A renormalized lower bound for the spin-½ Ising chain with a field along z

Each site n ∈ ℤ has a spin Sₙ of length ½ (ħ = 1), and

H = Σₙ [SˣₙSˣₙ₊₁ − Sᶻₙ].

Bound the ground-state energy per site, e, by consistent marginals that a matrix-product tensor compresses.

Bounds are rounded outwards (lower ones down, upper ones up). Gaps come from the printed numbers.

Take the matrix-product state with A(↑) = [[3, 0], [0, −1]] and A(↓) = [[0, 1], [−1, 0]]. On the entries 11, 12, 22 of a symmetric M, its transfer map M → ΣAMAᵀ is [[9, 0, 1], [0, −4, 0], [1, 0, 1]], with leading eigenvalue 5 + √17 ≈ 9.12. Contracting with the fixed point [[0.890, 0], [0, 0.110]] (shown rounded) on both sides gives ⟨SˣₙSˣₙ₊₁⟩ = −0.0577 and ⟨Sᶻₙ⟩ = 0.4734, so e ≤ −0.5311. Bond dimension χ = 8 gives e ≤ −0.531772. The best product state found has −0.500000, which puts the correlation energy at about 0.031772. Gaps to −0.531772, in brackets below, are fractions of that.

Minimizing the energy over density matrices of a window whose left and right marginals agree gives e ≥ −0.560 on 2 sites (89%), −0.5387 on 3 (22%), −0.5340 on 4 (7.0%), −0.53254 on 5 (2.4%), −0.53206 on 6 (0.91%), −0.53189 on 7 (0.37%) and −0.531818 on 8 (0.14%), the last in 18 s.

Beyond six sites, keep only ω = (1⊗W⊗1)ρ(1⊗W⊗1)ᵀ, of side 4χ², where W sends the inner spins to the product of their matrices: ↑↑ → [[9, 0], [0, 1]], ↑↓ → [[0, 3], [1, 0]], ↓↑ → [[0, −1], [−3, 0]], ↓↓ → [[−1, 0], [0, −1]], and so on. If R and L multiply in one more spin's matrix on the right and on the left, the next length's ω′ ⪰ 0 has tr_right ω′ = (1⊗R)ω(1⊗R)ᵀ and tr_left ω′ = (L⊗1)ω(L⊗1)ᵀ. The state is also averaged over the rotation by π about z, which the six-site ρ must respect. The true state meets all these conditions whatever the tensor, so each entry below is a lower bound on e. A column ends when it stalls, closes the gap or grows costly.

sites | side of ρ | the tensor above | a χ = 3 tensor with energy −0.531771 | a χ = 4 tensor with energy −0.531772
8 | 256 | −0.531818 (0.14%), 0.2 s | −0.531818 (0.14%), 0.7 s | −0.531818 (0.14%), 3 s
12 | 4096 | −0.531777 (0.016%), 0.5 s | −0.531774 (0.0063%), 2 s | −0.531774 (0.0063%), 15 s
16 | 65536 | −0.531776 (0.013%), 0.7 s | not run | not run
24 | 2²⁴ | −0.531776 (0.013%), 1 s | not run | not run

Compression leaves a gap of 0.000002 at best in this table, 23 times smaller than the 0.000046 of eight full sites. A random χ = 2 tensor gives −0.531777 (0.016%) on 12 sites. Altogether −0.531774 ≤ e ≤ −0.531772. The lower bound comes from the table's entry for 12 sites and χ = 3, and the upper from the state with χ = 8, by separate certificates that are not printed.

uncertified mean | optimum on 12 sites, χ = 3 | a trial state of large χ
SˣₙSˣₙ₊₁ | −0.0647 | −0.0647
Sᶻₙ | 0.4671 | 0.4671